The lowest energy per electron in the attractive Hubbard model on the square lattice of plaquettes

Spin-½ electrons move on an infinite two-dimensional lattice with sites A, B, C and D in each cell. Each cell's bonds, with the far end's cell offset in brackets, are of two types:
  α (in plaquettes): A–B, A–C, B–D, C–D, with t = 1
  β (between plaquettes): B–A(1,0), D–C(1,0), C–A(0,1), D–B(0,1), with t = 0.8
Each site has four bonds.

  H = −Σ_bonds t T_ij + Σ_sites U d_i,

with T_ij = Σ_σ (c†_iσ c_jσ + h.c.), n_i = n_i↑ + n_i↓ and d_i = n_i↑ n_i↓. Here U = −8. What is the least x = x_c for which H + xN ≥ 0 at every electron number N? Then −x_c is the infimum of the energy per electron.

Bounds are rounded outwards (lower ones down, upper ones up), and Lanczos's values of Δ up; a tiny safety margin can shift even round values. Percentages come from the printed bounds.

A lower bound on x_c. A pair of energy Δ shows that x_c ≥ −Δ/2. At wave vector k the one-electron levels solve ε⁴ − (6.56 + 3.2 cos k₁ + 3.2 cos k₂)ε² + 2.56 + 1.28 cos 2k₁ − 2.56 cos(k₁ + k₂) − 2.56 cos(k₁ − k₂) + 1.28 cos 2k₂ = 0. Apply c†_A↑ c†_A↓ + c†_B↑ c†_B↓ + c†_C↑ c†_C↓ + c†_D↑ c†_D↓, summed over the cells R with phase exp(ik·R) at k = (0, 0), to the empty lattice. Lanczos's recursion from this state has the diagonal elements −8, 0, 0, 0, 0 and squared couplings 13.12, 16648/1025, ≈12.009, ≈14.285. Numbers marked ≈ are rounded from exact fractions, which the later steps use. Two vectors give Δ = −4 − √(16 + 13.12) ≤ −9.3962, and further ones −9.6474, −9.6891 and −9.6980.
A larger basis has every configuration, up to translation, that H reaches in a few steps from a pair within one site. With 100 of them, the lowest Δ is about −9.691 at k = (0, 0), −9.571 at (0, π/2), −9.342 at (0, π), −9.581 at (π/3, π/3), −9.289 at (2π/3, 2π/3), −9.228 at (π, π/2) and −9.011 at (π, π). At k = (0, 0) the proved bounds are:
steps | configurations | x_c is at least
1 | 20 | 4.6981
2 | 52 | 4.8237
3 | 100 | 4.8453
4 | 164 | 4.8492
6 | 340 | 4.8500
Going on to 884 configurations adds nothing at this precision.
One electron at k = (0, 0) has energy at most −3.6000, so x_c ≥ 3.6, which is no better.

An upper bound. Spread the terms of one cell of H + xN over equivalent places in a cluster operator h, or in several (I, II, …). The whole is then a positive sum of symmetric copies of these, so if the empty state is lowest in each, it is an exact ground state. The table has the least x for which this was proved, with each type of term's total shared equally and with the shares optimized. In equal sharing, each of several clusters counts once for every symmetric copy that it has per cell. All sites are equivalent. Sites are named by position, so B10 is site B of cell (1,0).
row | sites | bonds | equal weights | optimized | excess over 4.85 | seconds
(a) | A00 B00; B00 A10 | 1α; 1β | 6.473 | 6.119 | 26% | <0.1
(b) | B00 D00 A10 | 1α 1β | 6.059 | 5.674 | 17% | <0.1
(c) | B00 D00 A10 C10 | 2α 2β | 5.505 | 5.505 | 14% | <0.1
(d) | A00 B00 D00 A10 | 2α 1β | 6.353 | 5.437 | 12% | <0.1
(e) | A00 B00 C00 D00 A01 | 4α 1β | 6.662 | 5.371 | 11% | 0.1
(f) | B00 C00 D00 B01 C10 | 2α 2β | 6.452 | 5.266 | 8.6% | <0.1
(g) | A00 B00 C00 D00 A01 B01 | 5α 2β | 5.667 | 5.250 | 8.2% | 0.3
(h) | A00 B00 C00 D00 B01 C10 | 4α 2β | 6.080 | 5.195 | 7.1% | 0.2
(i) | A00 B00 C00 D00 A01 B01 C01 | 6α 2β | 6.003 | 5.201 | 7.2% | 2
(j) | A00 B00 C00 D00 A01 B01 C10 | 5α 3β | 5.669 | 5.141 | 6.0% | 1
(k) | A00 B00 C00 D00 A01 B01 C01 D01 | 8α 2β | 6.232 | 5.165 | 6.5% | 3

Row (a), with sites numbered from 1 as listed, has bonds α 12 in I and β 12 in II. At x = 6.12, take
  h on I = −4 T_12 − 17.777(d_1 + d_2)/2 + 13.599(n_1 + n_2)/2.
  h on II = −3.2 T_12 − 14.223(d_1 + d_2)/2 + 10.881(n_1 + n_2)/2.
With 1, 2, … electrons the lowest levels are all positive: about 2.80, 0.003, 7.51, 9.42 on I; 2.24, 0.004, 6.01, 7.54 on II. So x_c ≤ 6.12. The table's 6.119 has a separate certificate, not shown, with less rounded coefficients.

Row (b) has bonds α 12, β 13. At x = 5.68, take
  h = −4 T_12 − 3.2 T_13 − 24.293 d_1 − 6.121 d_2 − 1.586 d_3 + 15.502 n_1 + 4.929 n_2 + 2.289 n_3.
The levels are all positive: about 1.25, 0.02, 2.31, 2.88, 11.16, 13.44. So x_c ≤ 5.68. The table's 5.674 has a separate certificate.

Row (f) has bonds α 13 23, β 34 35. At x = 5.27, take
  h = −4(T_13 + T_23)/2 − 3.2(T_34 + T_35)/2 − 5.599(d_1 + d_2)/2 − 22.657 d_3 − 3.744(d_4 + d_5)/2 + 4.257(n_1 + n_2)/2 + 13.864 n_3 + 2.959(n_4 + n_5)/2.
The levels are all positive: about 0.77, 0.007, 1.12, 0.91, 2.21, 1.92, 3.39, 3.06, 9.34, 10.16. So x_c ≤ 5.27. The table's 5.266 has a separate certificate.

Row (h) has bonds α 12 13 24 34, β 45 46. At x = 5.2, take
  h = −0.501(T_12 + T_13)/2 − 3.499(T_24 + T_34)/2 − 3.2(T_45 + T_46)/2 + 0.206 d_1 − 7.21(d_2 + d_3)/2 − 20.898 d_4 − 4.098(d_5 + d_6)/2 + 0.073 n_1 + 4.928(n_2 + n_3)/2 + 12.67 n_4 + 3.129(n_5 + n_6)/2.
The levels are all positive: about 0.004, 0.007, 0.09, 0.33, 0.95, 1.19, 1.91, 2.21, 2.95, 3.30, 8.96, 9.60. So x_c ≤ 5.2. The table's 5.195 has a separate certificate.

Row (j) is best, and equal weights reach only 5.505. Result: 4.85 ≤ x_c ≤ 5.141. So no larger complex can lie more than 0.291 per electron below the best of the trial states. The upper bound comes from row (j), by a separate certificate that is not shown.